The scattering length of the potential 1/(1 + r)⁵ in the s wave, bounded by its Born series

In the continuum in three dimensions, H = −∇² + g v(r) (ħ = 1, mass ½), with v(r) = 1/(1 + r)⁵. At zero energy and ℓ = 0 the radial function R approaches 1 − a/r. How tightly do N Born terms confine a at g = 500 and g = −15.1, and what changes with v multiplied by 1/(1 + r)²?

Bounds are rounded outwards (lower ones down, upper ones up), as is the limit on the eigenvalues x, but coefficients in formulas go to the nearest. Percentages, except shares of μ, come from the printed numbers.

Expand r R = Σ(−g)ⁿfₙ from the free solution f₀ = y − 1, where y = 1 + r. Later orders are bounded and solve −fₙ₊₁″ = v fₙ with fₙ₊₁(0) = 0. Then a = m₀g − m₁g² + m₂g³ − …, with mₙ = fₙ₊₁(∞).

v f₀ = 1/y⁴ − 1/y⁵
f₁ = 1/12 − 1/(6y²) + 1/(12y³)
m₀ = 1/12 ≈ 0.08333333
v f₁ = 1/(12y⁵) − 1/(6y⁷) + 1/(12y⁸)
f₂ = 17/5040 − 1/(144y³) + 1/(180y⁵) − 1/(504y⁶)
m₁ = 17/5040 ≈ 0.003373016
v f₂ = 17/(5040y⁵) − 1/(144y⁸) + 1/(180y¹⁰) − 1/(504y¹¹)
f₃ = 31/181440 − 17/(60480y³) + 1/(6048y⁶) − 1/(12960y⁸) + 1/(45360y⁹)
m₂ = 31/181440 ≈ 0.0001708554
m₃ = 19483/2179457280, m₄ = 1399/2971987200, m₅ ≈ 2.482221×10⁻⁸, m₆ ≈ 1.309323×10⁻⁹

These are moments of a positive measure μ on the eigenvalues x of the Birman–Schwinger kernel K = √v (−∇²)⁻¹ √v, and a = ∫ g dμ/(1 + gx). Here Tr K = 1/12 ≈ 0.083333 and Tr K² = 1/336 ≈ 0.0029762, which exceeds each x², so 0 < x < 1/18.3. For g > −18.3, Jensen's inequality for dμ shows that (g/12)/(1 + 17g/420) is below a for repulsion and above it for attraction. For x dμ it gives a ≤ g/12 − (17g²/5040)/(1 + 31g/612). For (1 − 18.3x)dμ, whose mean is (m₁ − 18.3m₂)/(m₀ − 18.3m₁) = 149/13068, it gives a ≥ 0.0273043g/(1 + 149g/13068) + 0.0560290g/(1 + 10g/183). With m₀m₂ − m₁² = 109/38102400, m₀m₃ − m₁m₂ = 11027/65383718400 and m₁m₃ − m₂² ≈ 9.6111×10⁻¹⁰, the two-point Gauss rule sharpens the first formula to (g/12 + 0.00153982g²)/(1 + 11027g/187044 + 3959g²/11783772). Decimals are shown rounded, while these formulas, the Born sums and the bounds use unrounded ones. The tables use such rules for N moments, fixing nodes at the ends of the range as needed (Radau, Lobatto), and gaps are relative to a as found by direct integration.

At g = 500 the series diverges, its radius being below m₀/m₁ ≈ 24.71:
N | Born sum | lower | upper | gap
1 | 41.67 | 1.47 | 41.7 | 841%
2 | −801.6 | 1.96 | 11.90 | 208%
3 | 20560 | 3.02 | 9.64 | 138%
4 | −538200 | 3.72 | 8.12 | 92%
5 | 1.417×10⁷ | 3.83 | 5.57 | 36%
6 | −3.737×10⁸ | 4.56 | 5.49 | 19%
7 | 9.855×10⁹ | 4.58 | 4.886 | 6.4%
Direct integration (uncertified) gives 4.786, so the upper bound has 76% of the slack at N = 4.

At g = −15.1 the sector has no bound state, since 15.1 < 18.3:
N | Born sum | lower | upper | gap
1 | −1.258 | −7.20 | −1.25 | 122%
2 | −2.027 | −5.66 | −3.23 | 50%
3 | −2.616 | −5.34 | −4.52 | 17%
4 | −3.080 | −5.18 | −4.867 | 6.4%
5 | −3.450 | −4.978 | −4.8945 | 1.7%
6 | −3.744 | −4.9031 | −4.896149 | 0.14%
7 | −3.979 | −4.89646 | −4.8962061 | 0.0052%
Direct integration (uncertified) gives −4.8962079, so the four-term sum misses by 37% and the Gauss rule by 0.60%.

With v multiplied by 1/(1 + r)²:
v f₀ = 1/y⁶ − 1/y⁷
f₁ = 1/60 − 1/(20y⁴) + 1/(30y⁵)
m₀ = 1/60 ≈ 0.01666667
v f₁ = 1/(60y⁷) − 1/(20y¹¹) + 1/(30y¹²)
f₂ = 1/3300 − 1/(1800y⁵) + 1/(1800y⁹) − 1/(3300y¹⁰)
m₁ = 1/3300 ≈ 0.0003030303
v f₂ = 1/(3300y⁷) − 1/(1800y¹²) + 1/(1800y¹⁶) − 1/(3300y¹⁷)
f₃ = 107/16632000 − 1/(99000y⁵) + 1/(198000y¹⁰) − 1/(378000y¹⁴) + 1/(792000y¹⁵)
m₂ = 107/16632000 ≈ 6.433381×10⁻⁶
m₃ ≈ 1.397069×10⁻⁷
Now Tr K = 1/30 ≈ 0.033333 and Tr K² = 1/1980 ≈ 0.00050505, so 0 < x < 1/44. For g > −44, (21g/4640)/(1 + 83g/13860) + (169g/13920)/(1 + g/44) ≤ a ≤ g/60 − (g²/3300)/(1 + 107g/5040). At g = 500 that is 1.05 ≤ a ≤ 1.82, around the integrated 1.308, a gap of 59% instead of 138%. The Gauss rule (g/60 + 1363g²/12715560)/(1 + 2371g/96330 + 0.0000615118g²) gives a ≥ 1.224. Numerically, the largest x is 1/45.80 instead of 1/18.96, and its share of μ 80% instead of 73%.